# Turning a rounded numerical certificate into a proof: the π electrons of acetyl fluoride

Acetyl fluoride (C₂H₃FO, SMILES CC(=O)F, with its heavy atoms numbered from the left). Bond lengths in Å: C2–O 1.18. We keep 4 electrons in 3 localized RHF/6-31G orbitals, and freeze the other 28. Filled in the mean field: 1 = p(F), 2 = π(C2–O). Empty: 3 = π*(C2–O).

H = Σ h_pq E_pq + ½ Σ (pq|rs) (E_pq E_rs − δ_qr E_ps), where E_pq = a†_p↑ a_q↑ + a†_p↓ a_q↓. It is defined by these rounded integrals, in millihartree, with h_pq = h_qp and (pq|rs) = (qp|rs) = (rs|pq). Any others are zero.
h11 = −2077, h22 = −1703, h33 = −1336, h12 = −47, h13 = 56, h23 = −6
(11|11) = 865, (11|22) = 270, (11|33) = 343, (22|22) = 592, (22|33) = 526, (33|33) = 558
(12|12) = 5, (13|13) = 34, (23|23) = 158
(11|12) = −4, (11|13) = −116, (11|23) = 53, (22|12) = −12, (22|13) = 42, (22|23) = −97, (33|12) = 5, (33|13) = 35, (33|23) = 12
(12|13) = 4, (12|23) = 24, (13|23) = −4

Proved bounds are rounded outwards, and the gaps between them come from the printed numbers. Means, estimates and other approximate numbers below are rounded one at a time, so a list of them can miss its exact total in the last digit, and one that shows as zero may just be small.

Let E be the lowest energy of 4 electrons with total spin 0. A numerical solver can find a sum of squares that nearly equals H − L, but its output is inexact, so it proves nothing as it stands. The aim is to repair it while giving up as little of L as possible. We keep very few digits here, so that the cost of each step shows.

## A trial state

H is small enough to diagonalize numerically, so we use the ground state and its energy to choose a short trial state, allowing up to nine configurations and 30 determinants in all. For an upper bound, mix these configurations, where |2↑↓⟩ means a†_1↑ a†_1↓ a†_2↑ a†_3↓ acting on the vacuum, and so on:
φ1 = |220⟩
φ2 = |202⟩
φ3 = |2↑↓⟩ − |2↓↑⟩
φ4 = |022⟩
The determinant |220⟩ has the energy −2·2077 − 2·1703 + 865 + 592 + 4·270 − 2·5 = −5033. By the Slater–Condon rules, the lower triangle of ⟨φi|H + 5033|φj⟩ is
φ1: 0
φ2: 158, 934
φ3: −2, 216, 1152
φ4: 34, 5, −8, 1893
Take ψ = 100 φ1 − 17 φ2 + 3 φ3 − 2 φ4. Then ⟨ψ|H + 5033|ψ⟩ = −285730 and ⟨ψ|ψ⟩ = 10311, so E ≤ −5033 − 285730/10311 ≤ −5060.7.

## The solver's answer

Let e_pqrs = E_pq E_rs − δ_qr E_ps, n_p = E_pp and T_pq = E_pq + E_qp, with numbers in place of subscripts, as in e1123, let N count the electrons, and let S² be the square of their total spin. P_pp = a_p↓ a_p↑ and P_pq = a_q↓ a_p↑ + a_p↓ a_q↑ remove singlet pairs. R_pq = (√2 a_q↑ a_p↑, a_q↓ a_p↑ + a_q↑ a_p↓, √2 a_q↓ a_p↓) removes a triplet pair. Products of vectors are summed over their components. We give the solver a small penalty, refined over three runs, that favours using fewer operators. Here we let the solver use only the P and R and their adjoints. The solver says that H − L ≈ Σ G_XY X†Y + Z, with L = −5061.1, where
Z = (N − 4)(−170 − 39 n1 + 278 n2 − 131 n3 − 47 T12 + 34 T13 + 12 T23) + 45 S²
vanishes on the states in question. G should be positive semidefinite, which would make the first part a sum of squares. It has these blocks, shown by their lower triangles.

Block 1:
P11: 0
P22: 3, 26
P33: 15, 153, 885
P12: 0, −2, −11, 0
P13: 0, 0, 1, 0, 0
P23: 0, 0, −1, 0, 0, 0

Block 2:
P11†: 1009
P22†: 2, 77
P33†: 19, 5, 1
P12†: 43, 37, 7, 51
P13†: −150, 24, 0, 23, 307
P23†: 4, −109, 1, 16, 24, 302

Block 3:
R12†: 2
R13†: 19, 228
R23†: 8, 28, 99

## What is wrong with it

First, the identity isn't exact. To find the error ε = H − L − Z − Σ G X†Y, put everything in normal order, using
P_pr†P_qs = e_pqrs + e_psrq, halved for each P with two equal indices
R_pr†R_qs = e_pqrs − e_psrq
The adjoints of P and R give the same two-electron terms, along with one-electron terms and constants from their commutators. An operator and its adjoint have the same mean in a real state, so we count them together. For example, here are a few coefficients in H, less those in Z and in each block that has them:
e1122: 270 − 216.5 − 51 − 2 = 0.5
e1123: 106 − 24 − 46 − 38 = −2
e1133: 343 + 192.5 − 307 − 228 = 0.5
e2222: 296 − 244.25 − 13 − 38.5 = 0.25
e2233: 526 − 124.5 − 302 − 99 = 0.5
Altogether,
ε = 0.1 − 0.75 E11 + 0.25 E22 + 4 E23 − 1.75 E33 + 0.75 e1111 + 0.5 e1122 − 2 e1123 + 0.5 e1133 + e1221 + 0.25 e2222 + 0.5 e2233 + 0.75 e3333

Second, an optimal G has eigenvalues at zero, and rounding pushes some of them below it. The blocks' lowest eigenvalues, rounded down and checked exactly, are −0.85, −0.19 and 0.07.

## The crudest repair

The mean of each E is at most 2 in size, and that of each e at most 4. Adding up the sizes of the coefficients gives ε ≥ 0.1 − 2·6.75 − 4·6.25 = −38.4. A block whose lowest eigenvalue is −η is at least −η Σ X†X, and each X†X is at most its largest eigenvalue:
block 1: Σ X†X ≤ 1 + 1 + 1 + 2 + 2 + 2 = 9
block 2: Σ X†X ≤ 1 + 1 + 1 + 2 + 2 + 2 = 9
So E ≥ −5061.1 − 38.4 − 9·0.85 − 9·0.19 = −5108.86.

## Using the number of pairs

That allows every term of ε to be as bad as the limits of 2 and 4 permit, all at once, although its mean in ψ is only about 1.1. A better way is to treat ε like a Hamiltonian. For a fixed number of particles it is a constant plus a sum over pairs, with its one-particle part shared among each particle's partners. So it is at least that constant, plus the number of singlet pairs times the lowest singlet eigenvalue of that two-particle matrix, and the same for triplets. Here the electrons form 3 singlet and 3 triplet pairs, and the 2 holes 1 and 0. With the eigenvalues rounded down,
by electrons, ε ≥ 0.1 − 3·1.12 − 3·0.88 = −5.9
by holes, ε ≥ 3.1 − 3.62 = −0.52

The same method applies to the sum of the terms −η Σ X†X, whose mean in ψ is about −3.6. By electrons, it is at least −1.71 − 3·1.7 + 3·0.38 = −5.67. By holes, it is at least −7.65 + 3.02 = −4.63. So E ≥ −5061.1 − 0.52 − 4.63 = −5066.25.

## Letting the pair blocks absorb the errors

An error only matters in the directions where G is nearly zero. Elsewhere G can absorb it for nothing. The blocks of P and R are themselves a two-particle matrix for electrons, and those of their adjoints are one for holes. So add ε, and the terms −η Σ X†X of all the other blocks, to one of these before taking its lowest eigenvalues.
With block 1, by electrons, the sum is at least −1.61 − 3·0.93 − 3·0.5 = −5.9.
With blocks 2 and 3, by holes, the sum is at least −4.55 + 1.07 = −3.48.
So E ≥ −5061.1 − 3.48 = −5064.58.
We try the remaining repairs only by holes.

## Raising only the cheap diagonal entries

Adding η to every diagonal entry of a block costs η times the mean of Σ X†X. It may be cheaper to raise only the entries that its negative directions need, and among those to prefer an X†X with a small mean in ψ.
In block 1 the means are about 1.00, 0.97, 0.03, 1.94, 0.06 and 0.00. Adding 0.9 for P11, 1.2 for P22, 0.4 for P12, 0.4 for P13 and 0.4 for P23 makes it positive.
With these in place of the terms in η, the sum by holes is at least −1.4 − 0.54 = −1.94. So E ≥ −5061.1 − 1.94 = −5063.04.

## Writing out the squares instead

Another way to make a block positive is to write it as explicit squares. Complete the square on its largest diagonal entry, round the coefficients, and repeat until only rounding errors are left. Squares are positive however they are rounded, and what is left of the block joins ε.
block 1: 885|P33 + 0.02 P11 + 0.17 P22 − 0.01 P12|²
With no terms in η, the sum by holes is then at least 2.9925 − 5.54 = −2.5475. So E ≥ −5061.1 − 2.5475 = −5063.6475.

## What each repair costs

| repair | loss from L, in millihartree |
| --- | --- |
| adding up the sizes | 47.8 |
| counting pairs | 5.15 |
| absorbing the errors | 3.48 |
| raising only the cheap entries | 1.94 |
| writing out the squares | 2.55 |

## Result

So, rounding outwards, −5063.1 ≤ E ≤ −5060.7 is proved for this Hamiltonian. The window is 2.4 millihartree wide. Diagonalizing in floating point gives E ≈ −5061.0, which isn't part of the proof.

# The same method for the π electrons of acetyl fluoride with its C2–O bond stretched to 1.70 Å

Acetyl fluoride (C₂H₃FO, SMILES CC(=O)F, with its heavy atoms numbered from the left), with its C2–O bond stretched from 1.18 to 1.70 Å. We keep 4 electrons in 3 localized RHF/6-31G orbitals, and freeze the other 28. Filled in the mean field: 1 = p(F), 2 = p(O). Empty: 3 = p(C2).

H = Σ h_pq E_pq + ½ Σ (pq|rs) (E_pq E_rs − δ_qr E_ps), where E_pq = a†_p↑ a_q↑ + a†_p↓ a_q↓. It is defined by these rounded integrals, in millihartree, with h_pq = h_qp and (pq|rs) = (qp|rs) = (rs|pq). Any others are zero.
h11 = −1988, h22 = −1532, h33 = −1248, h12 = −2, h13 = 90, h23 = 44
(11|11) = 844, (11|22) = 213, (11|33) = 376, (22|22) = 671, (22|33) = 352, (33|33) = 552
(12|12) = 3, (13|13) = 52, (23|23) = 73
(11|12) = −15, (11|13) = −135, (11|23) = 47, (22|12) = −12, (22|13) = 27, (22|23) = −128, (33|12) = 13, (33|13) = 42, (33|23) = 61
(12|13) = 9, (12|23) = 10, (13|23) = 6

Let E be the lowest energy of 4 electrons with total spin 0.

## A trial state

H is small enough to diagonalize numerically, so we use the ground state and its energy to choose a short trial state, allowing up to nine configurations and 30 determinants in all. For an upper bound, mix these configurations, where |2↑↓⟩ means a†_1↑ a†_1↓ a†_2↑ a†_3↓ acting on the vacuum, and so on:
φ1 = |220⟩
φ2 = |202⟩
φ3 = |022⟩
φ4 = |2↑↓⟩ − |2↓↑⟩
The determinant |220⟩ has the energy −2·1988 − 2·1532 + 844 + 671 + 4·213 − 2·3 = −4679. By the Slater–Condon rules, the lower triangle of ⟨φi|H + 4679|φj⟩ is
φ1: 0
φ2: 73, 1003
φ3: 52, 3, 1604
φ4: 2, 380, −18, 630
Take ψ = 100 φ1 − 9 φ2 − 3 φ3 + 5 φ4. Then ⟨ψ|H + 4679|ψ⟩ = −82669 and ⟨ψ|ψ⟩ = 10140, so E ≤ −4679 − 82669/10140 ≤ −4687.1.

## The solver's answer

Here we let the solver use only the P and R and their adjoints. The solver says that H − L ≈ Σ G_XY X†Y + Z, with L = −4687.4, where
Z = (N − 4)(−218 + 209 n2 − 113 n3 − 10 T12 + 36 T13 + 61 T23) − 4 S²
vanishes on the states in question. G should be positive semidefinite, which would make the first part a sum of squares. It has these blocks, shown by their lower triangles.

Block 1:
P11: 1
P22: 2, 6
P33: 26, 69, 770
P12: 0, 1, 6, 0
P13: 0, 0, 5, 0, 0
P23: 0, 0, 1, 0, 0, 0

Block 2:
P11†: 836
P22†: 1, 241
P33†: 26, 4, 1
P12†: −5, −3, 0, 0
P13†: −171, 10, 1, −2, 267
P23†: 9, −189, −1, 1, 14, 161

Block 3:
R12†: 2
R13†: −11, 219
R23†: 9, 8, 93

## What is wrong with it

First, the identity isn't exact.
For example, here are a few coefficients in H, less those in Z and in each block that has them:
e1111: 422 − 3 − 0.5 − 418 = 0.5
e1123: 94 − 122 + 4 + 22 = −2
e1133: 376 + 111 − 267 − 219 = 1
e1322: 54 − 72 − 2 + 18 = −2
e2332: 73 − 4 − 161 + 93 = 1
Altogether,
ε = −2.6 − E11 − 4 E12 + 4 E13 + 3 E22 + 4 E23 − E33 + 0.5 e1111 − 2 e1123 + e1133 + e1221 + 2 e1233 − 2 e1322 + e2332 + 0.5 e3333

Second, an optimal G has eigenvalues at zero, and rounding pushes some of them below it. The blocks' lowest eigenvalues, rounded down and checked exactly, are −0.82, −0.57 and 0.48.

## The crudest repair

Adding up the sizes of the coefficients gives ε ≥ −2.6 − 2·17 − 4·10 = −76.6. A block whose lowest eigenvalue is −η is at least −η Σ X†X, and each X†X is at most its largest eigenvalue:
block 1: Σ X†X ≤ 1 + 1 + 1 + 2 + 2 + 2 = 9
block 2: Σ X†X ≤ 1 + 1 + 1 + 2 + 2 + 2 = 9
So E ≥ −4687.4 − 76.6 − 9·0.82 − 9·0.57 = −4776.51.

## Using the number of pairs

That allows every term of ε to be as bad as the limits of 2 and 4 permit, all at once, although its mean in ψ is only about 0.4. A better way is to treat ε like a Hamiltonian. Here the electrons form 3 singlet and 3 triplet pairs, and the 2 holes 1 and 0. With the eigenvalues rounded down,
by electrons, ε ≥ −2.6 − 3·1.06 − 3·0.86 = −8.36
by holes, ε ≥ 1.4 − 2 = −0.6

The same method applies to the sum of the terms −η Σ X†X, whose mean in ψ is about −3.9. By electrons, it is at least −5.13 − 3·1.64 + 3·1.14 = −6.63. By holes, it is at least −7.38 + 2.14 = −5.24. So E ≥ −4687.4 − 0.6 − 5.24 = −4693.24.

## Letting the pair blocks absorb the errors

The blocks of P and R are themselves a two-particle matrix for electrons, and those of their adjoints are one for holes. So add ε, and the terms −η Σ X†X of all the other blocks, to one of these before taking its lowest eigenvalues.
With block 1, by electrons, the sum is at least −7.73 − 3·0.36 + 3·0.28 = −7.97.
With blocks 2 and 3, by holes, the sum is at least −5.98 + 1.41 = −4.57.
So E ≥ −4687.4 − 4.57 = −4691.97.
We try the remaining repairs only by holes.

## Raising only the cheap diagonal entries

In block 1 the means are about 1.00, 0.99, 0.01, 1.98, 0.02 and 0.01. Adding 0.1 for P11, 1.3 for P22, 0.3 for P12, 1.5 for P13 and 0.3 for P23 makes it positive.
With these in place of the terms in η, the sum by holes is at least −4.2 + 1.19 = −3.01. So E ≥ −4687.4 − 3.01 = −4690.41.

## Writing out the squares instead

block 1: 770|P33 + 0.03 P11 + 0.09 P22 + 0.01 P12 + 0.01 P13|²
With no terms in η, the sum by holes is then at least 1.162 − 3.18 = −2.018. So E ≥ −4687.4 − 2.018 = −4689.418.

## What each repair costs

| repair | loss from L, in millihartree |
| --- | --- |
| adding up the sizes | 89.1 |
| counting pairs | 5.84 |
| absorbing the errors | 4.57 |
| raising only the cheap entries | 3.01 |
| writing out the squares | 2.02 |

## Result

So, rounding outwards, −4689.5 ≤ E ≤ −4687.1 is proved for this Hamiltonian. The window is 2.4 millihartree wide. Diagonalizing in floating point gives E ≈ −4687.3, which isn't part of the proof.

# The same method for the π electrons of acetyl fluoride with its C2–O bond stretched to 2.45 Å

Acetyl fluoride (C₂H₃FO, SMILES CC(=O)F, with its heavy atoms numbered from the left), with its C2–O bond stretched from 1.18 to 2.45 Å. We keep 4 electrons in 3 localized RHF/6-31G orbitals, and freeze the other 28. Filled in the mean field: 1 = p(F), 2 = p(O). Empty: 3 = p(C2).

H = Σ h_pq E_pq + ½ Σ (pq|rs) (E_pq E_rs − δ_qr E_ps), where E_pq = a†_p↑ a_q↑ + a†_p↓ a_q↓. It is defined by these rounded integrals, in millihartree, with h_pq = h_qp and (pq|rs) = (qp|rs) = (rs|pq). Any others are zero.
h11 = −1845, h22 = −1616, h33 = −1022, h12 = 2, h13 = 115, h23 = 14
(11|11) = 835, (11|22) = 159, (11|33) = 392, (22|22) = 792, (22|33) = 205, (33|33) = 592
(13|13) = 57, (23|23) = 2
(11|12) = −3, (11|13) = −138, (11|23) = 7, (22|12) = −2, (22|13) = 12, (22|23) = −27, (33|12) = 2, (33|13) = 47, (33|23) = 11
(12|13) = 1, (13|23) = 1

Let E be the lowest energy of 4 electrons with total spin 0.

## A trial state

H is small enough to diagonalize numerically, so we use the ground state and its energy to choose a short trial state, allowing up to nine configurations and 30 determinants in all. For an upper bound, mix these configurations, where |220⟩ means a†_1↑ a†_1↓ a†_2↑ a†_2↓ acting on the vacuum, and so on:
φ1 = |220⟩
φ2 = |022⟩
The determinant |220⟩ has the energy −2·1845 − 2·1616 + 835 + 792 + 4·159 = −4659. By the Slater–Condon rules, the lower triangle of ⟨φi|H + 4659|φj⟩ is
φ1: 0
φ2: 57, 1583
Take ψ = 50 φ1 − 2 φ2. Then ⟨ψ|H + 4659|ψ⟩ = −5068 and ⟨ψ|ψ⟩ = 2504, so E ≤ −4659 − 5068/2504 ≤ −4661.0.

## The solver's answer

Here we let the solver use only the P and R and their adjoints. The solver says that H − L ≈ Σ G_XY X†Y + Z, with L = −4661.2, where
Z = (N − 4)(−600 − 62 n1 + 221 n2 − 18 n3 − 6 T12 + 12 T13 − 3 T23)
vanishes on the states in question. G should be positive semidefinite, which would make the first part a sum of squares. It has these blocks, shown by their lower triangles.

Block 1:
P11: 1
P22: 0, 0
P33: 23, 1, 626
P12: 0, 0, 1, 0
P13: 1, 0, 34, 0, 2
P23: 1, 0, 14, 0, 1, 0

Block 2:
R13: 138
R23: 2, 0

Block 3:
P11†: 958
P22†: 0, 351
P33†: 34, 1, 1
P12†: 3, 4, 0, 0
P13†: −152, 0, 0, 5, 263
P23†: 0, −24, 0, 0, 4, 2

Block 4:
R12†: 0
R13†: 4, 70
R23†: 0, 2, 0

## What is wrong with it

First, the identity isn't exact.
For example, here are a few coefficients in H, less those in Z and in each block that has them:
e1113: −276 − 24 − 2 + 304 = 2
e1123: 14 + 6 − 10 − 8 = 2
e1133: 392 + 80 − 2 − 138 − 263 − 70 = −1
e1233: 4 + 12 − 2 − 4 − 8 − 4 = −2
e3333: 296 + 18 − 313 − 0.5 = 0.5
Altogether,
ε = 1.2 + 2 E12 − 2 E13 − 4 E23 + 2 e1113 + 2 e1123 − e1133 − 2 e1233 + 2 e1333 − 0.5 e2222 + 0.5 e3333

Second, an optimal G has eigenvalues at zero, and rounding pushes some of them below it. The blocks' lowest eigenvalues, rounded down and checked exactly, are −0.75, −0.03, −0.52 and −0.29.

## The crudest repair

Adding up the sizes of the coefficients gives ε ≥ 1.2 − 2·8 − 4·10 = −54.8. A block whose lowest eigenvalue is −η is at least −η Σ X†X, and each X†X is at most its largest eigenvalue:
block 1: Σ X†X ≤ 1 + 1 + 1 + 2 + 2 + 2 = 9
block 2: Σ X†X ≤ 6 + 6 = 12
block 3: Σ X†X ≤ 1 + 1 + 1 + 2 + 2 + 2 = 9
block 4: Σ X†X ≤ 6 + 6 + 6 = 18
So E ≥ −4661.2 − 54.8 − 9·0.75 − 12·0.03 − 9·0.52 − 18·0.29 = −4733.01.

## Using the number of pairs

That allows every term of ε to be as bad as the limits of 2 and 4 permit, all at once, although its mean in ψ is only about 0.2. A better way is to treat ε like a Hamiltonian. Here the electrons form 3 singlet and 3 triplet pairs, and the 2 holes 1 and 0. With the eigenvalues rounded down,
by electrons, ε ≥ 1.2 − 3·1.96 − 3·1.48 = −9.12
by holes, ε ≥ −2.8 − 0.16 = −2.96

The same method applies to the sum of the terms −η Σ X†X, whose mean in ψ is about −3.5. By electrons, it is at least −9.9 − 3·0.34 + 3·1.56 = −6.24. By holes, it is at least −7.11 + 2.14 = −4.97. So E ≥ −4661.2 − 2.96 − 4.97 = −4669.13.

## Letting the pair blocks absorb the errors

The blocks of P and R are themselves a two-particle matrix for electrons, and those of their adjoints are one for holes. So add ε, and the terms −η Σ X†X of all the other blocks, to one of these before taking its lowest eigenvalues.
With blocks 1 and 2, by electrons, the sum is at least −8.7 − 3·0.56 + 3·1.26 = −6.6.
With blocks 3 and 4, by holes, the sum is at least −9.91 + 5.17 = −4.74.
So E ≥ −4661.2 − 4.74 = −4665.94.
We try the remaining repairs only by holes.

## Raising only the cheap diagonal entries

In block 1 the means are about 1.00, 1.00, 0.00, 2.00, 0.00 and 0.00. Adding 0.2 for P11, 0.1 for P22, 0.1 for P12, 1.2 for P13 and 1.8 for P23 makes it positive.
In block 2 the means are about 0.00 and 0.01. Adding 0.1 for R23 makes it positive.
With these in place of the terms in η, the sum by holes is at least −9.9 + 4.42 = −5.48. So E ≥ −4661.2 − 5.48 = −4666.68.

## Writing out the squares instead

block 1: 626|P33 + 0.04 P11 + 0.05 P13 + 0.02 P23|²
block 2: 138|R13 + 0.01 R23|²
With no terms in η, the sum by holes is then at least −2.5152 − 1.16 = −3.6752. So E ≥ −4661.2 − 3.6752 = −4664.8752.

## What each repair costs

| repair | loss from L, in millihartree |
| --- | --- |
| adding up the sizes | 71.8 |
| counting pairs | 7.93 |
| absorbing the errors | 4.74 |
| raising only the cheap entries | 5.48 |
| writing out the squares | 3.68 |

## Result

So, rounding outwards, −4664.9 ≤ E ≤ −4661.0 is proved for this Hamiltonian. The window is 3.9 millihartree wide. Diagonalizing in floating point gives E ≈ −4661.2, which isn't part of the proof.